Casimir inequalities for a spin-½ Heisenberg strip with four sites and one triangle per cell

Each cell n ∈ ℤ has spins aₙ, bₙ, cₙ and dₙ of length ½ (ħ = 1), and

H = Σₙ [aₙ·bₙ + aₙ·cₙ + bₙ·cₙ + cₙ·dₙ + dₙ·dₙ₊₁].

Bound the ground-state energy per cell, e, in exact rationals by adding angular momenta.

Bounds and percentage ranges are rounded outwards (lower ends down, upper ends up). The gap and percentages come from the printed bounds.

Averaged over n, let x = ⟨aₙ·bₙ⟩, y = ⟨aₙ·cₙ + bₙ·cₙ⟩/2, z = ⟨cₙ·dₙ⟩ and u = ⟨dₙ·dₙ₊₁⟩, so that e = x + 2y + z + u. A block here is two groups of spins, with one coupling inside each and one between them. The pairs in a group of total length A add up to [A(A + 1) − Σs(s + 1)]/2, and groups of lengths A ≥ B have a scalar product in [−B(A + 1), AB]. A block's lowest level, averaged over its images under the lattice's symmetries, is a linear inequality on the means, and a linear program combines these.

Single bonds give x ≥ −3/4, y ≥ −3/4, z ≥ −3/4 and u ≥ −3/4, so e ≥ −3/4 − 3/2 − 3/4 − 3/4 = −15/4 = −3.75.

Blocks of three spins:
- (a₁ + b₁ + c₁)² ≥ 3/4 (spin ½ or more) puts its three pairs' sum at or above (3/4 − 3×3/4)/2, so x + 2y ≥ −3/4 (the last optimum had −9/4).
- d₂·(d₁ + c₂) ≥ −½×(1 + 1), so z + u ≥ −1 (was −3/2).
Then e = (x + 2y) + (z + u) ≥ −3/4 − 1 = −7/4 = −1.75. An optimal point is x = −3/4, y = 0, z = −1/2, u = −1/2. Such blocks of four, five or six gain nothing in x, y, z and u alone.

All two-group blocks of up to six among nine consecutive spins (ordered a₁, b₁, c₁, d₁, a₂, …), with 18 unknowns, stay at −7/4.

From above, take products of blocks in which two groups at full length are coupled to their least total spin. The projection theorem gives the moments, and a bond between blocks has their product. Periods of 1 and 2 cells were searched.
- Single spins, repeated every two cells: point a₁, c₁, a₂, d₂ up and b₁, d₁, b₂, c₂ down. Then x = −1/4, y = (−2×1/4 + 2×1/4)/4 = 0, z = −1/4 and u = −1/4, so e ≤ −3/4 = −0.75.
- Pairs, repeated every cell: couple a₁ with b₁ to a singlet, so that ⟨a₁·b₁⟩ = −3/4; likewise c₁ with d₁. Then x = −3/4, y = 0, z = −3/4 and u = 0, so e ≤ −3/2 = −1.5.
- Up to five spins: nothing lower was found.

Numerically, weighted clusters of 13 spins certify e ≥ −1.622 (0.3 s for the best cluster tried), and a matrix-product state of bond dimension 32 certifies e ≤ −1.609 (1 s). The gap between the rational bounds −7/4 and −3/2 is 0.250, about 16% of |e| ≈ 1.609. By the numerical bounds, the rational lower bound's own error is 51 to 57% of that gap.

The matrix-product state has x = −0.750, y = 0.000, z = −0.637 and u = −0.222 (uncertified). Its excess over −7/4 is the sum of each inequality's slack times its multiplier:

inequality | slack | multiplier | product
x + 2y ≥ −3/4 | 0.000 | 1 | 0.000
z + u ≥ −1 | 0.141 | 1 | 0.141

These products, from the rounded means, add up to 0.141.

With coupling J on the u bonds, e = x + 2y + z + Ju. Other blocks then matter too:
- d₂·(d₁ + c₂ + d₃) ≥ −½×(3/2 + 1), so z + 2u ≥ −5/4.
- d₂·(d₁ + d₃) ≥ −½×(1 + 1), so u ≥ −1/2.

J | optimal x, y, z, u | e ≥
0 to 2 | −3/4, 0, −3/4, −1/4 | −3/2 − (1/4)J
2 to 4 | −3/4, 0, −1/4, −1/2 | −1 − (1/2)J